Choosing operators to bound an observable: 7 electrons in 5 orbitals of the radical CO[S] with its C–O bond stretched to 1.85 Å

The radical CH₃OS (SMILES CO[S]), with its C–O bond stretched from 1.41 to 1.85 Å. We keep 7 electrons in 5 localized ROHF/cc-pVDZ orbitals of the doublet, and freeze the other 26. Filled in the mean field: 1 = s(S), 2 = p(O), 3 = σ(C–O). Half filled: 4 = p(S). Empty: 5 = σ*(C–O).

Let a_p and b_p remove an up and a down electron from orbital p, and E_pq = a_p†a_q + b_p†b_q. Then H = Σ h_pq E_pq + ½ Σ (pq|rs) (E_pq E_rs − δ_qr E_ps) is defined by these rounded integrals, with h_pq = h_qp and (pq|rs) = (qp|rs) = (rs|pq). Any others are set to zero. That can drop small repulsion integrals. With that and the rounding, this H is only a model of the active space. Energies are in millihartree.
h11 = −2778, h22 = −3148, h33 = −3200, h44 = −2411, h55 = −2195, h13 = 11, h15 = 5, h24 = 192, h35 = 552
(11|11) = 549, (11|22) = 284, (11|33) = 236, (11|44) = 460, (11|55) = 202, (22|22) = 663, (22|33) = 557, (22|44) = 350, (22|55) = 423, (33|33) = 683, (33|44) = 289, (33|55) = 545, (44|44) = 448, (44|55) = 239, (55|55) = 571
(12|12) = 9, (14|14) = 95, (15|15) = 3, (23|23) = 40, (24|24) = 70, (25|25) = 14, (34|34) = 6, (35|35) = 160, (45|45) = 3
(11|13) = −4, (11|15) = −14, (11|24) = 64, (11|35) = −34, (22|13) = −6, (22|15) = 2, (22|24) = −125, (22|35) = −165, (33|13) = −4, (33|15) = 10, (33|24) = −110, (33|35) = −121, (44|13) = −4, (44|15) = −9, (44|24) = 38, (44|35) = −55, (55|15) = 11, (55|24) = −76, (55|35) = 9
(12|14) = 28, (13|35) = 6, (14|23) = 5, (14|34) = −3, (14|45) = −3, (15|24) = −4, (15|35) = 3, (23|25) = −20, (23|34) = −15, (23|45) = 9, (24|35) = 47, (25|34) = 8, (25|45) = −6, (34|45) = −3

E₀ is the lowest energy of this finite-basis H for 7 electrons with total spin 1/2. ⟨H⟩ is linear in the moments γ_pq = ⟨E_pq⟩ and Γ(pq|rs) = ⟨E_pq E_rs⟩ − δ_qr γ_ps, the spin-free one- and two-electron reduced density matrices (RDMs). As H is real, we can take the state to be real, with γ_pq = γ_qp and Γ(pq|rs) = Γ(rs|pq) = Γ(qp|sr). Minimizing ⟨H⟩ over all values of the moments that meet a chosen set of necessary conditions is a semidefinite program, and gives a lower bound (the variational 2-RDM method, or bootstrap).

Our operators are the excitations E_pq, the triplet excitations M_pq = √6 b_p†a_q, the singlet pairs S_pq = b_q a_p + b_p a_q, the triplet pairs T_pq = √6 a_q a_p, the hole pairs S† and T†, and c_p = √2 a_p and c†. The square roots only clear fractions. Averaging a state over all directions of its spin leaves γ and Γ unchanged, so we always do so, for trial states too. Then γ and Γ determine the averages of our operators' products. Normal ordering gives
⟨E_pq†E_rs⟩ = δ_pr γ_qs + Γ(qp|rs)
⟨S_pq†S_rs⟩ = Γ(pr|qs) + Γ(ps|qr)
⟨T_pq†T_rs⟩ = Γ(pr|qs) − Γ(ps|qr)
For holes, add 2δ_pq w_rs + 2δ_rs w_pq − δ_ps w_rq − δ_rq w_ps to each Γ(pq|rs), where w = δ − γ.

The N-representability conditions that we impose are:
- Sum rules, two for the number of electrons and one for the total spin: Σ γ_pp = 7, Σ_r Γ(pq|rr) = 6γ_pq and Σ Γ(pq|qp) = −12.
- Box bounds: 0 ≤ γ_pp ≤ 2, 0 ≤ Γ(pp|qq) ≤ 4, and any other γ is within ±1 and Γ within ±2.
- ⟨A†A⟩ ≥ 0 for each single operator A above.
- The square O†O has ⟨O†O⟩ ≥ 0 for every real combination O of the operators in a chosen basis, so that their moment matrix ⟨A†B⟩ is positive semidefinite. It has a block for each type of operator, and the constant 1 counts as type E. Complete blocks give the P (S, T), Q (S†, T†) and G (E, M) conditions.

This H is small enough to diagonalize, so we do that first. To make a trial state, we take the main kets of the exact lowest state, and optimize and round their amplitudes. This trial state, which we don't normalize, gives an upper bound. In its kets, pq creates the singlet pair a_p†b_q† + a_q†b_p†, pp creates a_p†b_p†, and a lone p creates a_p†.
ψ = 200|11 22 33 4⟩ − 27|11 22 55 4⟩ + 7|11 35 44 2⟩ + 5|11 22 35 4⟩ − 3|11 33 44 2⟩ − 3|11 44 55 2⟩ − 2|11 23 44 5⟩ − 2|11 33 55 4⟩
Its energy is U ≈ −12556.599, and its correlation energy, counted from its first ket, is 26. The orbitals hold 2.00, 2.00, 1.96, 1.00 and 0.04 electrons. By the gap we mean U minus the lower bound, and by a gain or loss a rise or fall of the lower bound. We also solve with complete blocks beforehand, and use that bound and E₀ to judge our progress and decide when to stop.

We want to bound X = γ44 in the lowest state with this number and spin. It is the number of electrons in orbital 4, and is 1.0037 in ψ. That lowest state has ⟨H⟩ ≤ U, so we add that to the conditions, and find the least and the greatest X that they allow. We start from 25 operators, add 12 by a greedy search for the energy's bound, and drop 1 that adds little to it. That gives this basis:
Block M: all but M51
Block S†: S11†, S22†, S23†, S24†, S33†, S44†, S45†, S55†
Block T†: T23†, T25†, T34†, T45†

We first find the interval that complete blocks allow, so that we can stop if ours gets nearly as narrow. At each step we look for single operators or groups of up to three that would rule out the solution at either end, and shortlist them by cheap estimates that use ψ. We try each candidate by solving for both ends again, and keep the one that narrows the interval most per operator. Those that we show or work through are picked afterwards: the winner, the best for each end and for the energy, and a sample that favours the better ones. We give each with the lowest eigenvalue that its block would have at each end's solution, and with what it would gain for the energy's own lower bound. The ends are rounded outwards, and their rises and falls follow from the rounded ends. Choices are made before rounding, and ties or very near ties are broken arbitrarily. Gains, losses and computed bounds follow from the rounded gaps, so a very small gain or loss shows as zero. Moments, matrix entries, weights and other diagnostics are each rounded from unrounded values, so they can disagree in the last digits, or show as zero when small. Numbers are computed in floating point unless they are called proved. Proved bounds are also rounded outwards, and the proof rounds U up. By the minimizer we mean the optimal moments, taken near their analytic centre if they aren't unique.

Step 1. Now 0.737 ≤ X ≤ 1.361, and the gap is 36.0. We try 18 candidates, and show 7.
The solution with the least X has Γ(24|33) = 0.52 (0.03 in ψ; coefficient −220 in ⟨H⟩, counting every term with this moment) and Γ(33|44) = 1.18 (1.96 in ψ). For A = S34† and B = S23†,
⟨A†A⟩ = 2 − γ33 − γ44 + Γ(33|44) + Γ(34|43) = 0
⟨A†B⟩ = −γ24 + Γ(23|34) + Γ(24|33) = 0.21, ⟨B†B⟩ = 2 − γ22 − γ33 + Γ(22|33) + Γ(23|32) = 0.06
So O = A − 0.9B has ⟨O†O⟩ = −0.33, against 0.015 in ψ.
add | eigenvalue at the least X | at the greatest | rise of the least X | fall of the greatest | gain for the energy
E12, E14 | −0.090 | −0.24 | 0.016 | 0.014 | 2.1
M51 | −0.023 | −0.0047 | 0.002 | 0.000 | 0.2
S35, S55 | −0.25 | 0.016 | 0.044 | 0.000 | 5.0
S25† | −0.21 | −0.15 | 0.057 | 0.045 | 4.0
S25†, S34† | −0.42 | −0.45 | 0.090 | 0.144 | 6.6
S34† | −0.26 | −0.29 | 0.052 | 0.074 | 2.9
S35† | −0.18 | −0.14 | 0.052 | 0.034 | 7.7
We keep S34†, which puts a singlet pair into σ(C–O) and p(S).

Step 2. Now 0.789 ≤ X ≤ 1.287, and the gap is 33.1. We try 17 candidates, and show 10.
The solution with the greatest X has Γ(22|33) = 3.16 (3.91 in ψ) and Γ(22|35) = 0.39 (0.08 in ψ; coefficient −330 in ⟨H⟩). For A = S23†, B = S25† and C = S34†,
⟨A†A⟩ = 2 − γ22 − γ33 + Γ(22|33) + Γ(23|32) = 0.05
⟨A†B⟩ = −γ35 + Γ(22|35) + Γ(23|52) = 0.25, ⟨B†B⟩ = 2 − γ22 − γ55 + Γ(22|55) + Γ(25|52) = 0.28
⟨A†C⟩ = −γ24 + Γ(23|34) + Γ(24|33) = 0.03, ⟨B†C⟩ = Γ(23|54) + Γ(24|53) = −0.25, ⟨C†C⟩ = 2 − γ33 − γ44 + Γ(33|44) + Γ(34|43) = 0.12
So O = A − 0.9B − 0.8C has ⟨O†O⟩ = −0.50, against 0.013 in ψ.
add | at the least | at the greatest | rise | fall | energy
E14, E23, E32 | −0.090 | −0.34 | 0.004 | 0.029 | 0.9
E15, E22, E44 | −0.26 | −0.13 | 0.014 | 0.008 | 2.0
S33, S35, S55 | −0.21 | −0.21 | 0.040 | 0.014 | 7.1
S35, S55 | −0.17 | −0.16 | 0.026 | 0.008 | 6.0
S13† | −0.072 | −0.23 | 0.004 | 0.018 | 0.8
S15† | −0.076 | −0.10 | 0.007 | 0.020 | 1.6
S25† | −0.15 | −0.21 | 0.038 | 0.070 | 3.7
S35† | −0.22 | −0.13 | 0.042 | 0.037 | 8.4
T12† | −0.34 | −0.70 | 0.017 | 0.045 | 2.3
T14† | −0.43 | −0.45 | 0.025 | 0.044 | 3.1
We keep S25†, which puts a singlet pair into p(O) and σ*(C–O).

Step 3. Now 0.827 ≤ X ≤ 1.217, and the gap is 29.43. We try 14 candidates, and show 7.
The solution with the least X has γ55 = 0.40 (0.04 in ψ), Γ(35|53) = −0.30 (0.00 in ψ; coefficient 160 in ⟨H⟩), Γ(35|55) = −0.17 (−0.01 in ψ; coefficient 18 in ⟨H⟩), γ33 = 1.90, γ35 = 0.12, Γ(33|55) = 0.60 and Γ(55|55) = 0. For O = S35† + 0.2 S55†,
⟨O†O⟩ = [2 − γ33 − γ55 + Γ(33|55) + Γ(35|53)] + 0.04[4 − 4γ55 + 2Γ(55|55)] + 0.4[2Γ(35|55) − 2γ35] = 0.000 + 0.096 − 0.232 = −0.136, against 0.13 in ψ.
add | at the least | at the greatest | rise | fall | energy
E14, E32 | −0.034 | −0.25 | 0.001 | 0.014 | 0.33
E25, E45 | 0.058 | −0.21 | 0.000 | 0.027 | 0.00
M51 | −0.015 | −0.010 | 0.002 | 0.000 | 0.19
S15, S35, S55 | −0.25 | −0.20 | 0.049 | 0.017 | 6.48
S14† | −0.071 | −0.13 | 0.007 | 0.012 | 0.63
S35† | −0.20 | −0.11 | 0.050 | 0.025 | 6.74
T12† | −0.22 | −0.68 | 0.011 | 0.027 | 1.12
We keep S35†, which puts a singlet pair into σ(C–O) and σ*(C–O).

Step 4. Now 0.877 ≤ X ≤ 1.192, and the gap is 22.69. We try 14 candidates, and show 8.
The solution with the greatest X has γ44 = 1.192 (1.00 in ψ), Γ(11|33) = 3.624 (3.92 in ψ), γ11 = 1.924, γ33 = 1.885, Γ(13|31) = −1.804, Γ(14|34) = −0.031 and Γ(44|44) = 0.390. For O = S13† + S44†,
⟨O†O⟩ = [2 − γ11 − γ33 + Γ(11|33) + Γ(13|31)] + [4 − 4γ44 + 2Γ(44|44)] + 4Γ(14|34) = 0.011 + 0.012 − 0.124 = −0.101, against 0 in ψ.
add | at the least | at the greatest | rise | fall | energy
E25, E45 | 0.036 | −0.15 | 0.000 | 0.019 | 0.02
E35, E42 | −0.044 | −0.0039 | 0.007 | 0.000 | 0.50
S33, S35, S55 | −0.16 | −0.15 | 0.049 | 0.019 | 3.88
S33, S44, S55 | −0.20 | −0.10 | 0.031 | 0.010 | 3.67
S33, S55 | −0.084 | −0.10 | 0.029 | 0.010 | 3.64
S35, S55 | −0.10 | −0.052 | 0.017 | 0.002 | 1.15
S13† | −0.041 | −0.093 | 0.004 | 0.011 | 0.74
T12† | −0.18 | −0.53 | 0.007 | 0.020 | 0.85
We keep T12†, which puts a triplet pair into s(S) and p(O).

Step 5. Now 0.884 ≤ X ≤ 1.172, and the gap is 21.84. We try 13 candidates, and show 9.
The solution with the greatest X has γ44 = 1.17 (1.00 in ψ) and Γ(14|43) = 0.23 (0.00 in ψ; coefficient −6 in ⟨H⟩). For A = T14† and B = T34†,
⟨A†A⟩ = 6 − 3γ11 − 3γ44 + Γ(11|44) − Γ(14|41) = 0
⟨A†B⟩ = −3γ13 + Γ(13|44) − Γ(14|43) = −0.26, ⟨B†B⟩ = 6 − 3γ33 − 3γ44 + Γ(33|44) − Γ(34|43) = 0.03
So O = A + 0.9B has ⟨O†O⟩ = −0.44, against 0.045 in ψ.
add | at the least | at the greatest | rise | fall | energy
E25, E45 | 0.031 | −0.093 | 0.000 | 0.008 | 0.00
M51 | −0.0061 | −0.0017 | 0.001 | 0.000 | 0.06
S33, S35, S55 | −0.16 | −0.090 | 0.046 | 0.009 | 3.59
S35, S55 | −0.088 | −0.0094 | 0.014 | 0.000 | 0.91
S44, S55 | −0.24 | 0.11 | 0.001 | 0.000 | 0.00
S13† | −0.056 | −0.11 | 0.007 | 0.013 | 1.41
S14† | −0.075 | −0.15 | 0.004 | 0.004 | 0.61
S15† | −0.10 | −0.051 | 0.010 | 0.008 | 1.22
T14† | −0.19 | −0.41 | 0.019 | 0.020 | 3.14
We keep T14†, which puts a triplet pair into s(S) and p(S).

Step 6. Now 0.903 ≤ X ≤ 1.152, and the gap is 18.70. We try 11 candidates, and show 5.
The solution with the greatest X has Γ(24|35) = −0.371 (−0.08 in ψ; coefficient 94 in ⟨H⟩), γ22 = 1.87, γ55 = 0.109, Γ(22|22) = 1.75, Γ(22|24) = 0.24, Γ(22|35) = 0.18, Γ(24|42) = −1.02 and Γ(35|53) = −0.010. For O = E35 + 0.4 E42 − 0.1 E22,
⟨O†O⟩ = [γ55 + Γ(35|53)] + 0.16[γ22 + Γ(24|42)] + 0.01[γ22 + Γ(22|22)] + 0.8Γ(24|35) − 0.2Γ(22|35) − 0.08Γ(22|24) = 0.099 + 0.136 + 0.036 − 0.297 − 0.036 − 0.019 = −0.081, against 0.16 in ψ.
add | at the least | at the greatest | rise | fall | energy
E22, E35, E42 | −0.055 | −0.071 | 0.012 | 0.021 | 0.58
E35, E42, E53 | −0.093 | −0.12 | 0.040 | 0.063 | 6.82
S12† | −0.010 | −0.013 | 0.001 | 0.000 | 0.06
S15† | −0.052 | −0.048 | 0.004 | 0.006 | 0.67
T13†, T24† | −0.13 | −0.22 | 0.003 | 0.004 | 0.37
We keep E35, E42 and E53.

Step 7. Now 0.9438 ≤ X ≤ 1.0887, and the gap is 11.88. We try 23 candidates, and show 7.
The solution with the least X has γ33 = 1.925 (1.959 in ψ). For A = E13, B = E35 and C = E42,
⟨A†A⟩ = γ33 + Γ(13|31) = 0
⟨A†B⟩ = Γ(13|53) = −0.016, ⟨B†B⟩ = γ55 + Γ(35|53) = 0.086
⟨A†C⟩ = Γ(13|24) = −0.004, ⟨B†C⟩ = Γ(24|35) = −0.20, ⟨C†C⟩ = γ22 + Γ(24|42) = 1.07
So O = A + 0.3B + 0.06C has ⟨O†O⟩ = −0.0057, against 0.0048 in ψ.
add | at the least | at the greatest | rise | fall | energy
1 | −0.0086 | −0.014 | 0.0038 | 0.0079 | 1.41
E13 | −0.0091 | −0.0035 | 0.0022 | 0.0020 | 0.28
E22 | −0.010 | −0.020 | 0.0043 | 0.0118 | 1.58
E24 | −0.047 | −0.020 | 0.0086 | 0.0071 | 2.16
E31 | −0.0092 | −0.0060 | 0.0015 | 0.0024 | 0.29
E44, E55 | −0.061 | −0.046 | 0.0274 | 0.0327 | 5.81
S15† | −0.077 | −0.085 | 0.0060 | 0.0102 | 0.92
We keep E44 and E55.

Step 8. Now 0.9712 ≤ X ≤ 1.0560, and the gap is 6.07. We try 21 candidates, and show 9.
The solution with the least X has Γ(35|53) = −0.06 (0.00 in ψ; coefficient 160 in ⟨H⟩) and Γ(24|53) = −0.018 (0.011 in ψ; coefficient 94 in ⟨H⟩). For A = E35, B = E24, C = E53 and D = E42,
⟨A†A⟩ = γ55 + Γ(35|53) = 0.061
⟨A†B⟩ = Γ(24|53) = −0.018, ⟨B†B⟩ = γ44 + Γ(24|42) = 0.033
⟨A†C⟩ = Γ(35|35) = −0.285, ⟨B†C⟩ = Γ(24|35) = −0.121, ⟨C†C⟩ = γ33 + Γ(35|53) = 1.89
⟨A†D⟩ = Γ(24|35) = −0.12, ⟨B†D⟩ = Γ(24|24) = −0.01, ⟨C†D⟩ = Γ(24|53) = −0.02, ⟨D†D⟩ = γ22 + Γ(24|42) = 1.04
So O = A + 0.8B + 0.2C + 0.1D has ⟨O†O⟩ = −0.040, against 0.0086 in ψ.
add | at the least | at the greatest | rise | fall | energy
E11, E22, E24 | −0.038 | −0.050 | 0.0096 | 0.0286 | 2.65
E22, E24 | −0.035 | −0.039 | 0.0055 | 0.0138 | 2.18
E24 | −0.028 | −0.025 | 0.0048 | 0.0103 | 1.57
E33 | −0.0018 | −0.0077 | 0.0001 | 0.0004 | 2.22
M51 | −0.013 | −0.012 | 0.0011 | 0.0022 | 0.27
S33, S55 | −0.082 | −0.044 | 0.0100 | 0.0028 | 2.43
S13† | −0.029 | −0.056 | 0.0020 | 0.0058 | 0.36
S14† | −0.022 | −0.021 | 0.0018 | 0.0022 | 0.45
S15† | −0.031 | −0.044 | 0.0024 | 0.0041 | 0.37
We keep E24, which moves an electron from p(S) to p(O).

Step 9. Now 0.9760 ≤ X ≤ 1.0457, and the gap is 4.50. We try 19 candidates, and show 10.
The solution with the least X has Γ(55|55) = 0 (0.04 in ψ), Γ(33|33) = 1.94 and Γ(35|35) = −0.28. For O = S55 + 0.1 S33,
⟨O†O⟩ = 2Γ(55|55) + 0.02Γ(33|33) + 0.4Γ(35|35) = 0.000 + 0.039 − 0.112 = −0.073, against 0.0062 in ψ.
add | at the least | at the greatest | rise | fall | energy
E11 | −0.0045 | −0.0028 | 0.0000 | 0.0002 | 0.66
E15 | −0.030 | −0.035 | 0.0006 | 0.0017 | 0.15
E15, E33 | −0.054 | −0.041 | 0.0081 | 0.0092 | 2.42
E33 | −0.012 | −0.018 | 0.0044 | 0.0021 | 1.85
E51 | −0.0047 | −0.0041 | 0.0015 | 0.0028 | 0.20
S33, S55 | −0.081 | −0.052 | 0.0112 | 0.0030 | 2.07
S12† | −0.014 | −0.0036 | 0.0008 | 0.0003 | 0.13
S12†, S14† | −0.030 | −0.056 | 0.0066 | 0.0148 | 0.87
S13† | −0.028 | −0.046 | 0.0020 | 0.0055 | 0.41
T13†, T24† | −0.088 | −0.14 | 0.0015 | 0.0041 | 0.23
We keep S12† and S14†.

Step 10. Now 0.9826 ≤ X ≤ 1.0309, and the gap is 3.63. We try 17 candidates, and show 8.
The solution with the greatest X has γ55 = 0.065 (0.041 in ψ) and γ15 = 0.008 (0.000 in ψ; coefficient 10 in ⟨H⟩). For A = T35† and B = T13†,
⟨A†A⟩ = 6 − 3γ33 − 3γ55 + Γ(33|55) − Γ(35|53) = 0
⟨A†B⟩ = 3γ15 + Γ(13|35) − Γ(15|33) = 0.023, ⟨B†B⟩ = 6 − 3γ11 − 3γ33 + Γ(11|33) − Γ(13|31) = 0.002
So O = A − 0.9B has ⟨O†O⟩ = −0.040, against 0.0003 in ψ.
add | at the least | at the greatest | rise | fall | energy
1 | −0.012 | −0.024 | 0.0024 | 0.0115 | 1.41
E22 | −0.018 | −0.038 | 0.0036 | 0.0142 | 0.91
E33 | −0.016 | −0.032 | 0.0025 | 0.0113 | 1.84
E51 | −0.00034 | −0.00030 | 0.0003 | 0.0004 | 0.05
S33, S44, S55 | −0.24 | −0.050 | 0.0090 | 0.0051 | 1.91
S33, S55 | −0.079 | −0.046 | 0.0079 | 0.0049 | 1.89
S13† | −0.027 | −0.042 | 0.0022 | 0.0049 | 0.49
T13†, T35† | −0.021 | −0.022 | 0.0008 | 0.0015 | 0.19
We keep E22, which counts the electrons in p(O).

Step 11. Now 0.9862 ≤ X ≤ 1.0167, and the gap is 2.721. We try 16 candidates, and show 7.
The solution with the greatest X has Γ(14|32) = −0.04 (0.00 in ψ; coefficient 10 in ⟨H⟩) and γ15 = 0.014 (0.000 in ψ; coefficient 10 in ⟨H⟩). For A = T13†, B = T24† and C = T35†,
⟨A†A⟩ = 6 − 3γ11 − 3γ33 + Γ(11|33) − Γ(13|31) = 0.01
⟨A†B⟩ = Γ(12|34) − Γ(14|32) = 0.057, ⟨B†B⟩ = 6 − 3γ22 − 3γ44 + Γ(22|44) − Γ(24|42) = 0
⟨A†C⟩ = 3γ15 + Γ(13|35) − Γ(15|33) = 0.03, ⟨B†C⟩ = Γ(23|45) − Γ(25|43) = −0.01, ⟨C†C⟩ = 6 − 3γ33 − 3γ55 + Γ(33|55) − Γ(35|53) = 0
So O = A − B − 0.6C has ⟨O†O⟩ = −0.15, against less than 0.001 in ψ.
add | at the least | at the greatest | rise | fall | energy
1 | −0.0033 | −0.0044 | 0.0042 | 0.0042 | 1.584
E11 | −0.0070 | −0.010 | 0.0025 | 0.0038 | 0.815
E15, E33 | −0.033 | −0.035 | 0.0052 | 0.0046 | 1.727
E51 | −0.00026 | −0.00017 | 0.0002 | 0.0002 | 0.020
S13† | −0.057 | −0.11 | 0.0022 | 0.0031 | 0.401
T13†, T24† | −0.053 | −0.053 | 0.0012 | 0.0016 | 0.209
T13†, T24†, T35† | −0.055 | −0.064 | 0.0020 | 0.0028 | 0.390
We keep the constant.

Step 12. Now 0.9904 ≤ X ≤ 1.0125, and the gap is 1.137. We try 15 candidates, and show 5.
The solution with the greatest X has Γ(14|34) = 0.024 (0.000 in ψ; coefficient −6 in ⟨H⟩), γ44 = 1.012 (1.004 in ψ), γ11 = 1.999, γ33 = 1.955, Γ(11|33) = 3.908, Γ(13|31) = −1.954 and Γ(44|44) = 0.025. For O = S13† − S44†,
⟨O†O⟩ = [2 − γ11 − γ33 + Γ(11|33) + Γ(13|31)] + [4 − 4γ44 + 2Γ(44|44)] − 4Γ(14|34) = 0.000 + 0.002 − 0.096 = −0.094, against 0 in ψ.
add | at the least | at the greatest | rise | fall | energy
E11 | −0.00044 | −0.00053 | 0.0003 | 0.0004 | 0.034
E13 | −0.00040 | −0.00045 | 0.0001 | 0.0002 | 0.012
E31 | −0.00067 | −0.0012 | 0.0004 | 0.0007 | 0.075
E33 | −0.00044 | −0.00089 | 0.0003 | 0.0004 | 0.034
S13† | −0.038 | −0.052 | 0.0020 | 0.0023 | 0.326
We keep S13†, which puts a singlet pair into s(S) and σ(C–O).

Step 13. Now 0.9924 ≤ X ≤ 1.0102, and the gap is 0.811. We try 15 candidates, and show 6.
The solution with the greatest X has Γ(25|54) = 0.008 (0.003 in ψ; coefficient −12 in ⟨H⟩) and Γ(45|54) = −0.032 (−0.022 in ψ; coefficient 3 in ⟨H⟩). For A = E25, B = E45 and C = E23,
⟨A†A⟩ = γ55 + Γ(25|52) = 0.000
⟨A†B⟩ = Γ(25|54) = 0.0078, ⟨B†B⟩ = γ55 + Γ(45|54) = 0.014
⟨A†C⟩ = γ35 + Γ(23|52) = −0.003, ⟨B†C⟩ = Γ(23|54) = −0.014, ⟨C†C⟩ = γ33 + Γ(23|32) = 0.012
So O = A − 0.8B − 0.5C has ⟨O†O⟩ = −0.0087, against 0.0047 in ψ.
add | at the least | at the greatest | rise | fall | energy
E15 | −0.0053 | −0.0044 | 0.0007 | 0.0008 | 0.077
E23, E25, E45 | −0.0031 | −0.0046 | 0.0001 | 0.0004 | 0.001
S33, S44, S55 | −0.18 | −0.014 | 0.0029 | 0.0001 | 0.067
S33, S55 | −0.017 | 0.0017 | 0.0024 | 0.0000 | 0.041
S15† | −0.0027 | −0.0028 | 0.0007 | 0.0005 | 0.062
T13†, T24†, T35† | −0.016 | −0.013 | 0.0005 | 0.0008 | 0.062
We keep E15, which moves an electron from σ*(C–O) to s(S).

We have added 17 operators. We stop here to keep the program small. A greedy search for the energy's bound, in which we allow larger groups, would have added the constant, E11, E15, E24, E33, E35, E42, E44, E53, E55, S33, S35, S55, S13†, S25†, S34† and S35† instead.
basis | least X | greatest X | energy's gap
chosen for X | 0.9931 | 1.0094 | 0.734
chosen for the energy | 0.9944 | 1.0150 | 1.124
complete | 0.9981 | 1.0084 | 0.501

For a proof, we bound H + fX from below with our basis, where 1/|f| is about the multiplier of the energy condition at each end. The certificates, rounded to rational numbers and verified in exact arithmetic, prove that in every state with this number and spin:
⟨H⟩ + 160X ≥ −12397.698, so ⟨H⟩ ≤ −12556.599 gives X ≥ 0.9931.
⟨H⟩ − 160X ≥ −12718.097, so ⟨H⟩ ≤ −12556.599 gives X ≤ 1.0094.
So we have proved 0.9931 ≤ X ≤ 1.0094 in the lowest state of this H with this number and spin. The exact state from our earlier diagonalization has X ≈ 1.0037.